A two-dimensional exciton in a cavity of radius 0.5: a lower bound from the local energy, built term by term

Particles 1 and 2 move in the xy plane with masses 1 and 1 and charges −1 and 1, around a fixed centre. The distances of 1 and 2 from the centre are a and b, and from each other u. Throughout, ∇² stands for Σ∇ᵢ²/mᵢ and ∇f·∇g for Σ∇ᵢf·∇ᵢg/mᵢ, summed over the moving particles. A hard wall confines them to a ≤ 0.5 and b ≤ 0.5. E is the ground-state energy. In units with ħ = 1, in which the Coulomb energy of unit charges at unit distance is 1,
  H = −∇²/2 + V, with V = −1/u.
A large variational calculation gives E ≈ 17.587 (computed). The task is to prove a lower bound without a basis set.

The configurations are |a − b| ≤ u ≤ a + b, with a ≤ 0.5 and b ≤ 0.5. The cosines of the triangle's angles at 1, 2 and the centre are c₁ = (a² + u² − b²)/(2au), c₂ = (b² + u² − a²)/(2bu) and c = (a² + b² − u²)/(2ab). The lowest state is unique and has no nodes, so it is a function of a, b and u. With Δ = ∇²,
  |∇a|² = 1, |∇b|² = 1, |∇u|² = 2, ∇a·∇b = 0, ∇a·∇u = c₁, ∇b·∇u = c₂, Δa = 1/a, Δb = 1/b, Δu = 2/u.

The local energy of φ = exp(−S) is
  W = Hφ/φ = V + ΔS/2 − |∇S|²/2.
For any state ψ of this form, integration by parts gives ⟨ψ|H − W|ψ⟩ = ∫|∇ψ − ψ∇φ/φ|²/2 ≥ 0, so E ≥ inf W (Barta's inequality). Here S must be finite inside the region. It may have cusps, but no kink across a surface, which would add a delta function to W. W is concave in the coefficients of S, so optimizing them is a convex problem with one constraint for each configuration, and only a few constraints are active. Adding a multiple of f to S changes W at the rate Δf/2 − ∇S·∇f. It can raise the best bound by at most its coefficient times the sum of these rates, weighted by the active constraints' Lagrange multipliers. Limits are for ε → 0⁺. Where W diverges, the constraint is that its leading coefficient is not negative, and the rates are those of that coefficient. The rates use the printed coefficients. Multipliers and optimized values are only computed. The multipliers add up to 1, apart from those where W diverges, and negligible ones are left out. “Proved” means that W ≥ the bound, with its denominators cleared, was verified rigorously for all configurations by Bernstein subdivision. Proved bounds are rounded down, and the gaps and their percentages come from the bounds and E as printed.

Start with S = αu + β ln(0.25 − a²) + γ ln(0.25 − b²), for which
  W = (α − 1)/u − α² − 2β/(0.25 − a²) + 2αβac₁/(0.25 − a²) − 2(β² + β)a²/(0.25 − a²)² − 2γ/(0.25 − b²) + 2αγbc₂/(0.25 − b²) − 2(γ² + γ)b²/(0.25 − b²)².
With γ = −1, β = −1 and α = 1, E ≥ 13.9 is proved, which leaves a gap of 3.7 to the computed E.
At the optimum, the active constraints are:
  (1) a = 0.134, b = 0.134, u = 0.268 (in line on opposite sides of the centre): multiplier 1
  (2) a = 0.2 − ε, b = 0.5 − ε, u = 0.3 (particle 2 at the wall, in line on the same side of the centre): ε²W → −γ²/2 − γ/2, multiplier 14
  (3) a = 0.5 − ε, b = 0.2 − ε, u = 0.3 (particle 1 at the wall, in line on the same side of the centre): ε²W → −β²/2 − β/2, multiplier 14
  (4) a = ε, b = ε, u = ε (both at the centre, 60° apart as seen from the centre): εW → α − 1, multiplier 0.58
Constraint (1) lies on a = b, u = 2b, where
  W = (α − 1)/(2b) − 8(β + γ)/(1 − 4b²) − 32(β + γ)b²/(1 − 4b²)² − (α − 8βb/(1 − 4b²))²/2 − (α − 8γb/(1 − 4b²))²/2.

Each new term comes from a scan of simple ones, with constants sized from the variational wave function. Every candidate in turn is added, with all the coefficients roughly optimized, and one is picked by how much of the gap it closes, with a penalty for a long Δf. The other candidates shown are sampled afterwards, favouring those that gain, but leaving out any that beat it or nearly tie. Pairs of the candidates shown are tried too, though some may be skipped. A pair is kept only if it looks clearly better than those tried that include the term picked and have no tiny coefficient. The search also tries dropping a term that it added earlier, or changing any constant in it. These tries are reported only when they are adopted.

Round 1. About 210 candidates are tried for a term δf, including these:
  f = a², Δf = 4.
  f = ln(1 − a + b + u), Δf = −1/(a(1 − a + b + u)) + 1/(b(1 − a + b + u)) + 2/(u(1 − a + b + u)) − 2(2 − c₁ + c₂)/(1 − a + b + u)². It makes εW → δ/2 at a = 0.2 + ε, b = ε, u = 0.2, and εW → −5δ/14 at a = ε, b = 0.2 + ε, u = 0.2, so δ = 0.
  f = au/(a + u), Δf = (2a⁴ − 2ab²u + au³ + u⁴)/(au(a + u)³). It makes εW → δ/2 at a = ε, b = 0.2 + ε, u = 0.2, so δ ≥ 0.
  f = (u − a)²/(0.05 + b), Δf = −2(u − a)/(a(0.05 + b)) + 4(u − a)/(u(0.05 + b)) + 2(3 − 2c₁)/(0.05 + b) − (u − a)²/(b(0.05 + b)²) − 4c₂(u − a)/(0.05 + b)² + 2(u − a)²/(0.05 + b)³. It makes εW → −4δ/5 at a = ε, b = 0.2 + ε, u = 0.2, so δ ≤ 0.
  f = ln(0.3 + a² + b²), Δf = 8/(0.3 + a² + b²) − 4a²/(0.3 + a² + b²)² − 4b²/(0.3 + a² + b²)².
With all the coefficients optimized again:
  f | rates at (1), (2), (3), (4) | weighted sum | best δ | bound
  a² | 1.4, 0, 0, 0 | 1.4 | 0.64 | 14.5
  au/(a + u) | 0.084, 0, 0, 0.13 | 0.16 | no gain (meaning under about 1% of what is left to gain)
  (u − a)²/(0.05 + b) | −3.6, 0, 0, 0 | −3.6 | −0.026 | 14.0
  ln(0.3 + a² + b²) | 7.8, 0, 0, 0 | 7.8 | 0.21 | 14.8
Keep ln(0.3 + a² + b²), so that S = αu + β ln(0.25 − a²) + γ ln(0.25 − b²) + δ ln(0.3 + a² + b²).
With δ = 0.2, γ = −1, β = −1 and α = 1, E ≥ 14.7 is proved, which leaves a gap of 2.9.
At the optimum, the active constraints are:
  (1) a = 0.236, b = 0.236, u = 0.472 (in line on opposite sides of the centre): multiplier 1
  (2) a = 0.5 − ε, b = 0.2 − ε, u = 0.3 (particle 1 at the wall, in line on the same side of the centre): ε²W → −β²/2 − β/2, multiplier 8.7
  (3) a = 0.2 − ε, b = 0.5 − ε, u = 0.3 (particle 2 at the wall, in line on the same side of the centre): ε²W → −γ²/2 − γ/2, multiplier 8.7
  (4) a = ε, b = ε, u = ε (both at the centre, 60° apart as seen from the centre): εW → α − 1, multiplier 5.2
Constraint (1) lies on b = a, u = 2a, where
  W = (α − 1)/(2a) − 8(β + γ)/(1 − 4a²) − 32(β + γ)a²/(1 − 4a²)² + 4δ/(0.3 + 2a²) − 4δa²/(0.3 + 2a²)² − (α − 8βa/(1 − 4a²) + 2δa/(0.3 + 2a²))²/2 − (α − 8γa/(1 − 4a²) + 2δa/(0.3 + 2a²))²/2.

Round 2. About 200 candidates are tried for a term ηf, including these:
  f = (a − b)²/(1 + a + b)³, Δf = 2(a − b)/(a(1 + a + b)³) − 2(a − b)/(b(1 + a + b)³) + 4/(1 + a + b)³ − 3(a − b)²/(a(1 + a + b)⁴) − 3(a − b)²/(b(1 + a + b)⁴) + 24(a − b)²/(1 + a + b)⁵. It makes εW → −125η/864 at a = 0.2 + ε, b = ε, u = 0.2, so η ≤ 0.
  f = (u − a)²/(2 + a + u)², Δf = −2(u − a)/(a(2 + a + u)²) + 4(u − a)/(u(2 + a + u)²) + 2(3 − 2c₁)/(2 + a + u)² − 2(u − a)²/(a(2 + a + u)³) − 4(u − a)²/(u(2 + a + u)³) − 8(u − a)/(2 + a + u)³ + 6(3 + 2c₁)(u − a)²/(2 + a + u)⁴. It makes εW → −60η/1331 at a = ε, b = 0.2 + ε, u = 0.2, so η ≤ 0.
  f = ln(0.3 + u), Δf = 2/(u(0.3 + u)) − 2/(0.3 + u)².
  f = ln(0.2 + b + u), Δf = 1/(b(0.2 + b + u)) + 2/(u(0.2 + b + u)) − (3 + 2c₂)/(0.2 + b + u)². It makes εW → 5η/4 at a = 0.2 + ε, b = ε, u = 0.2, so η ≥ 0.
  f = (a² − b²)², Δf = 8a² + 8b².
With all the coefficients optimized again:
  f | rates at (1), (2), (3), (4) | weighted sum | best η | bound
  (a − b)²/(1 + a + b)³ | 0.63, 0, 0, 0 | 0.63 | no gain
  (u − a)²/(2 + a + u)² | −0.093, 0, 0, 0 | −0.093 | −2.2 | 14.88
  ln(0.3 + u) | −8.4, 0, 0, 3.3 | 8.8 | 0.22 | 16.59
  ln(0.2 + b + u) | −10, 0, 0, 7.5 | 29 | no gain
  (a² − b²)² | 0.45, 0, 0, 0 | 0.45 | 1.3 | 15.27
Keep ln(0.3 + u), so that S = αu + β ln(0.25 − a²) + γ ln(0.25 − b²) + δ ln(0.3 + a² + b²) + η ln(0.3 + u).
With η = 0.22, δ = 0.54, γ = −1, β = −1 and α = 0.3, E ≥ 16.55 is proved, which leaves a gap of 1.0.
At the optimum, the active constraints are:
  (1) a = 0.248, b = 0.248, u = 0.496 (in line on opposite sides of the centre): multiplier 0.44
  (2) a = 0.274, b = 0.177, u = 0.097 (in line on the same side of the centre): multiplier 0.25
  (3) a = 0.174, b = 0.277, u = 0.103 (in line on the same side of the centre): multiplier 0.21
  (4) a = 0.25, b = 0.25, u = 0.5 (in line on opposite sides of the centre): multiplier 0.1
  (5) a = 0.2 − ε, b = 0.5 − ε, u = 0.3 (particle 2 at the wall, in line on the same side of the centre): ε²W → −γ²/2 − γ/2, multiplier 9.1
  (6) a = 0.5 − ε, b = 0.2 − ε, u = 0.3 (particle 1 at the wall, in line on the same side of the centre): ε²W → −β²/2 − β/2, multiplier 8.7

Round 3. Try other constants in the term ln(0.3 + a² + b²), written as ln(k + a² + b²):
  k = 0.05: 15.54
  k = 0.1: 15.95
  k = 1: 17.05
  k = 2: 17.17
Keep k = 2, so that S = αu + β ln(0.25 − a²) + γ ln(0.25 − b²) + δ ln(2 + a² + b²) + η ln(0.3 + u).
With η = 0.226, δ = 2.93, γ = −0.999, β = −0.999 and α = 0.286, E ≥ 17.15 is proved, which leaves a gap of 0.44.
At the optimum, the active constraints are:
  (1) a = 0.122, b = 0.2, u = 0.078 (in line on the same side of the centre): multiplier 0.3199
  (2) a = 0.355, b = 0.106, u = 0.249 (in line on the same side of the centre): multiplier 0.31
  (3) a = 0.27, b = 0.27, u = 0.54 (in line on opposite sides of the centre): multiplier 0.31
  (4) a = 0.106, b = 0.356, u = 0.25 (in line on the same side of the centre): multiplier 0.06
  (5) a = 0.397, b = 0.497, u = 0.1 (in line on the same side of the centre): multiplier 0.00008
  (6) a = 0.497, b = 0.397, u = 0.1 (in line on the same side of the centre): multiplier 0.00002

Round 4. About 200 candidates are tried for a term ζf, including these:
  f = a/(2 + b + u), Δf = 1/(a(2 + b + u)) − a/(b(2 + b + u)²) − 2a/(u(2 + b + u)²) − 2c₁/(2 + b + u)² + 2a(3 + 2c₂)/(2 + b + u)³. It makes εW → −5ζ/242 at a = 0.2 + ε, b = ε, u = 0.2, and εW → 5ζ/24 at a = ε, b = 0.2 + ε, u = 0.2, so ζ = 0.
  f = u²/(0.1 + u), Δf = 8/(0.1 + u) − 10u/(0.1 + u)² + 4u²/(0.1 + u)³.
  f = a²b², Δf = 4a² + 4b².
  f = 1/(0.2 + a + u), Δf = −1/(a(0.2 + a + u)²) − 2/(u(0.2 + a + u)²) + 2(3 + 2c₁)/(0.2 + a + u)³. It makes εW → −25ζ/8 at a = ε, b = 0.2 + ε, u = 0.2, so ζ ≤ 0.
  f = (a² − b²)²/(0.1 + u), Δf = 8a²/(0.1 + u) + 8b²/(0.1 + u) − 2(a² − b²)²/(u(0.1 + u)²) − 8ac₁(a² − b²)/(0.1 + u)² + 8bc₂(a² − b²)/(0.1 + u)² + 4(a² − b²)²/(0.1 + u)³.
  f = ab, Δf = a/b + b/a. It makes εW → ζ/10 at a = 0.2 + ε, b = ε, u = 0.2, so ζ ≥ 0.
  f = ln(0.1 + u), Δf = 2/(u(0.1 + u)) − 2/(0.1 + u)².
With all the coefficients optimized again:
  f | rates at (1), (2), (3), (4), (5), (6) | weighted sum | best ζ | bound
  u²/(0.1 + u) | 10.4, −2.19, −6.58, −2.25, −234, −234 | 0.45 | 0.051 | 17.186
  a²b² | 0.085, 0.20, −0.050, 0.20, −53, −53 | 0.080 | 0.46 | 17.184
  1/(0.2 + a + u) | −69, 23, 14, 1.7, 670, 1000 | −10 | no gain
  (a² − b²)²/(0.1 + u) | −0.11, −2.6, 0.91, −2.7, −230, −230 | −0.74 | −0.13 | 17.194
  ab | 0.615, 0.870, −1.34, 0.868, −136, −136 | 0.090 | no gain
  ln(0.1 + u) | 24.4, −16.5, −13.1, −16.6, −1600, −1600 | −2.5 | −0.011 | 17.185
Keep (a² − b²)²/(0.1 + u), so that S = αu + β ln(0.25 − a²) + γ ln(0.25 − b²) + δ ln(2 + a² + b²) + η ln(0.3 + u) + ζ(a² − b²)²/(0.1 + u).
With ζ = −0.1, η = 0.25, δ = 3.1, γ = −0.999, β = −0.999 and α = 0.225, E ≥ 17.18 is proved, which leaves a gap of 0.41.
At the optimum, the active constraints are:
  (1) a = 0.163, b = 0.274, u = 0.111 (in line on the same side of the centre): multiplier 0.53987
  (2) a = 0.28, b = 0.28, u = 0.56 (in line on opposite sides of the centre): multiplier 0.43
  (3) a = 0.2, b = 0.2, u = 0.09 (26° apart as seen from the centre): multiplier 0.03
  (4) a = 0.497, b = 0.452, u = 0.045 (in line on the same side of the centre): multiplier 0.0001
  (5) a = 0.457, b = 0.497, u = 0.04 (in line on the same side of the centre): multiplier 0.00003

Round 5. About 200 candidates are tried for a term κf, including these:
  f = a⁴, Δf = 16a².
  f = ln(0.1 + u).
  f = (b − u)/(2 + b + u), Δf = −2(4b − 2u + 6b² − bu − 3u² + a²b − a²u + b³ − b²u)/(bu(2 + b + u)³). It makes εW → 30κ/121 at a = 0.2 + ε, b = ε, u = 0.2, so κ ≥ 0.
  f = (u − a)³/(0.5 + b)², Δf = −3(u − a)²/(a(0.5 + b)²) + 6(u − a)²/(u(0.5 + b)²) + 6(3 − 2c₁)(u − a)/(0.5 + b)² − 2(u − a)³/(b(0.5 + b)³) − 12c₂(u − a)²/(0.5 + b)³ + 6(u − a)³/(0.5 + b)⁴. It makes εW → −6κ/49 at a = ε, b = 0.2 + ε, u = 0.2, so κ ≤ 0.
With all the coefficients optimized again:
  f | rates at (1), (2), (3), (4), (5) | weighted sum | best κ | bound
  a⁴ | 0.19, 0.22, 0.23, −160, −6.9 | 0.19 | 0.28 | 17.23
  ln(0.1 + u) | 3.0, −13, 16, −2100, −2100 | −3.8 | −0.025 | 17.27
  (b − u)/(2 + b + u) | −3.3, 1.3, −3.6, 130, 26 | −1.3 | no gain
  (u − a)³/(0.5 + b)² | −1.3, −0.94, −1.2, 23, −200 | −1.1 | no gain
Keep ln(0.1 + u), so that S = αu + β ln(0.25 − a²) + γ ln(0.25 − b²) + δ ln(2 + a² + b²) + η ln(0.3 + u) + ζ(a² − b²)²/(0.1 + u) + κ ln(0.1 + u).
With κ = −0.025, ζ = −0.15, η = 0.334, δ = 3.1, γ = −0.999, β = −0.9997 and α = 0.139, E ≥ 17.25 is proved, which leaves a gap of 0.34.
At the optimum, the active constraints are:
  (1) a = 0.147, b = 0.312, u = 0.165 (in line on the same side of the centre): multiplier 0.42887
  (2) a = 0.266, b = 0.266, u = 0.532 (in line on opposite sides of the centre): multiplier 0.38
  (3) a = 0.214, b = 0.214, u = 0.103 (28° apart as seen from the centre): multiplier 0.19
  (4) a = 0.31, b = 0.15, u = 0.16 (in line on the same side of the centre): multiplier 0.001
  (5) a = 0.497, b = 0.457, u = 0.04 (in line on the same side of the centre): multiplier 0.0001
  (6) a = 0.457, b = 0.497, u = 0.04 (in line on the same side of the centre): multiplier 0.00003
  (7) a = ε, b = ε, u = ε (both at the centre, 60° apart as seen from the centre): εW → α + 10η/3 + 10κ − 1, multiplier 0.76

Round 6. Try other constants in the term ln(2 + a² + b²), written as ln(k + a² + b²):
  k = 0.3: 16.63
  k = 1: 17.13
  k = 5: 17.35
  k = 10: 17.36
Keep k = 10, so that S = αu + β ln(0.25 − a²) + γ ln(0.25 − b²) + δ ln(10 + a² + b²) + η ln(0.3 + u) + ζ(a² − b²)²/(0.1 + u) + κ ln(0.1 + u).
With κ = −0.03, ζ = −0.15, η = 0.354, δ = 15.2, γ = −0.996, β = −0.996 and α = 0.122, E ≥ 17.35 is proved, which leaves a gap of 0.24.

So far, S = 0.122u − 0.996 ln(0.25 − a²) − 0.996 ln(0.25 − b²) + 15.2 ln(10 + a² + b²) + 0.354 ln(0.3 + u) − 0.15(a² − b²)²/(0.1 + u) − 0.03 ln(0.1 + u)
gives E ≥ 17.35. The gap is 6.4% of the first one. Optimized, all the terms give 17.36, and leaving out one that was added earlier would give:
  without ln(10 + a² + b²): 14.7
  without ln(0.3 + u): 16.73
  without (a² − b²)²/(0.1 + u): 17.22

The search went further. Those steps are left out, as each gained little or was not proved, but they did lead to a better bound. The best one proved is E ≥ 17.378, which leaves a gap of 0.21, and comes from
  S = 0.137u − 0.996 ln(0.25 − a²) − 0.996 ln(0.25 − b²) + 15.2 ln(10 + a² + b²) + 0.35 ln(0.3 + u) − 0.24(a² − b²)²/(0.1 + u) − 0.03 ln(0.1 + u) + 0.3(a² − b²)².